Consistent marginals for a spin-½ chain with XXZ, XX and ZZ terms

Each site n ∈ ℤ has a spin ½, with Pauli matrices Xₙ, Yₙ, Zₙ, and

H = Σₙ [−XₙXₙ₊₁Zₙ₊₂ + XₙXₙ₊₁ − ZₙZₙ₊₁].

Bound the ground-state energy per site, e, by requiring a cluster's density matrix to look translation invariant.

Gaps and percentages come from the printed, rounded numbers, unless stated otherwise.

On sites 1, 2, 3, sharing each term equally among its copies gives

K = −X₁X₂Z₃ + (1/2) (X₁X₂ + X₂X₃) − (1/2) (Z₁Z₂ + Z₂Z₃),

whose translates add up to H. The sectors of K begin at −1.481 for even parity of the number of steps down from all spins up and −2.1701 for odd. The lowest is a root of λ³ + λ² − 3λ − 1. So e ≥ −2.171 (bounds are verified and rounded outwards). Averaged over translations, the true state has the same reduced density matrix (marginal) on sites 1, 2 and on 2, 3, and minimizing ⟨K⟩ under that condition raises the bound to −1.674. To see what matters, each row below requires one more operator to have the same mean on all its copies in the cluster. Each was picked for its gain and simplicity, from up to 13 tried at that step.

operator | copies' means in the previous optimal density matrix | e ≥ | part of the full gain so far | lost if only this row is dropped (from unrounded values)
Zₙ | −0.34, −0.29, −0.93 | −1.822 | 70% | 66%
ZₙZₙ₊₁ | 0.91, 0.43 | −1.741 | 87% | 30%
XₙXₙ₊₁ | −0.23, −0.58 | −1.674 | 100% | 13%

The multipliers of these conditions add terms that cancel between translates. Rounded, they give the certificate

K′ = −X₁X₂Z₃ + 0.9 X₁X₂ + 0.1 X₂X₃ + 0.1 Z₁Z₂ − 1.1 Z₂Z₃ + 0.1 Z₁ + 1.3 Z₂ − 1.4 Z₃.

On ↑↑↑, ↑↓↓, ↓↑↓, ↓↓↑ the matrix is [[−1, 0.1, 0, −0.1], [0.1, −1, 1.9, 0], [0, 1.9, 3.6, 0.1], [−0.1, 0, 0.1, −1.6]]. The sectors of K′ begin at −1.701 for even parity and −1.673 for odd. So e ≥ −1.701. The last row's −1.674 uses the multipliers before rounding, in a separate certificate.

On sites 1…5, equal shares give −1.8306, and equal marginals on 1…4 and on 2…5 give −1.6505.

operator | copies' means in the previous optimal density matrix | e ≥ | part of the full gain so far | lost if only this row is dropped (from unrounded values)
Zₙ | −0.38, −0.28, −0.66, −0.70, −0.89 | −1.6875 | 79% | 42%
ZₙZₙ₊₁ | 0.81, 0.54, 0.68, 0.63 | −1.6607 | 94% | 12%
XₙZₙ₊₁Xₙ₊₂Zₙ₊₃ | 0.02, −0.13 | −1.6539 | 98% | 4%

Rounded, the multipliers of these conditions give

K″ = −0.3 X₁X₂Z₃ − 0.4 X₂X₃Z₄ − 0.3 X₃X₄Z₅ + 0.2 X₁X₂ + 0.3 X₂X₃ + 0.3 X₃X₄ + 0.2 X₄X₅ − 0.3 Z₂Z₃ − 0.4 Z₃Z₄ − 0.3 Z₄Z₅ + 0.5 Z₂ − 0.2 Z₃ + 0.1 Z₄ − 0.4 Z₅ + 0.1 X₁Z₂X₃Z₄ − 0.1 X₂Z₃X₄Z₅.

The sectors of K″ begin at −1.66501 for even parity and −1.66501 for odd. So e ≥ −1.6651. The last row's −1.6539 uses the multipliers before rounding, and the full −1.6505 uses all the conditions, in separate certificates.

Matrix-product states of bond dimension χ give e ≤ −1.6378 (χ = 2), −1.6413 (χ = 4) and −1.6414 (χ = 8 to 32). The best product state found has −1.3849, so the correlation energy is about 0.2565. The table's three lower bounds impose no condition, equal means for the terms of H, and equal marginals. The gap from the third to −1.6414 is given relative to the correlation energy.

cluster | states | no condition | terms of H | marginals | gap | time
1, 2, 3 | 8 | −2.171 | −2 | −1.674 | 13% | 0.3 s
1…4 | 16 | −1.915 | −1.719 | −1.673 | 12% | 0.02 s
1…5 | 32 | −1.8306 | −1.670 | −1.6505 | 3.5% | 0.02 s
1…6 | 64 | −1.788 | −1.658 | −1.6469 | 2.1% | 0.04 s
1…7 | 128 | −1.761 | −1.6512 | −1.6441 | 1.1% | 0.5 s

Hence −1.6441 ≤ e ≤ −1.6414. The lower bound comes from the marginals on sites 1…7, by a separate certificate that is not printed. On sites 1…7, operators outside H close 72% of the gap left at −1.6512.

uncertified mean | optimum on 3 spins | on 7 | trial state
XₙXₙ₊₁Zₙ₊₂ | 0.513 | 0.405 | 0.409
XₙXₙ₊₁ | −0.513 | −0.553 | −0.540
ZₙZₙ₊₁ | 0.649 | 0.685 | 0.693
Zₙ | −0.674 | −0.683 | −0.688

The optimum has entropy 0.70 bits on sites 1, 2, 3 but 0.89 on 1, 2, a drop that no translation-invariant state can have. On 1…7 the drop is 0.63 bits.

With coefficient g on O = ZₙZₙ₊₁, equal marginals within sites 1…6 and freshly optimized trial states with χ ≤ 16 give:

g | e ≥ | e ≤ | product state | gap | ⟨O⟩ at the optimum | in the trial state
−0.25 | −1.2472 | −1.2380 | −1.2168 | 43% | 0.306 | 0.241
−0.5 | −1.349 | −1.332 | −1.258 | 23% | 0.489 | 0.513
−1 | −1.6469 | −1.6414 | −1.3849 | 2.1% | 0.681 | 0.693
−1.5 | −2.0148 | −2.0128 | −1.6099 | 0.50% | 0.782 | 0.786
−2 | −2.42261 | −2.42184 | −2.00000 | 0.18% | 0.845 | 0.846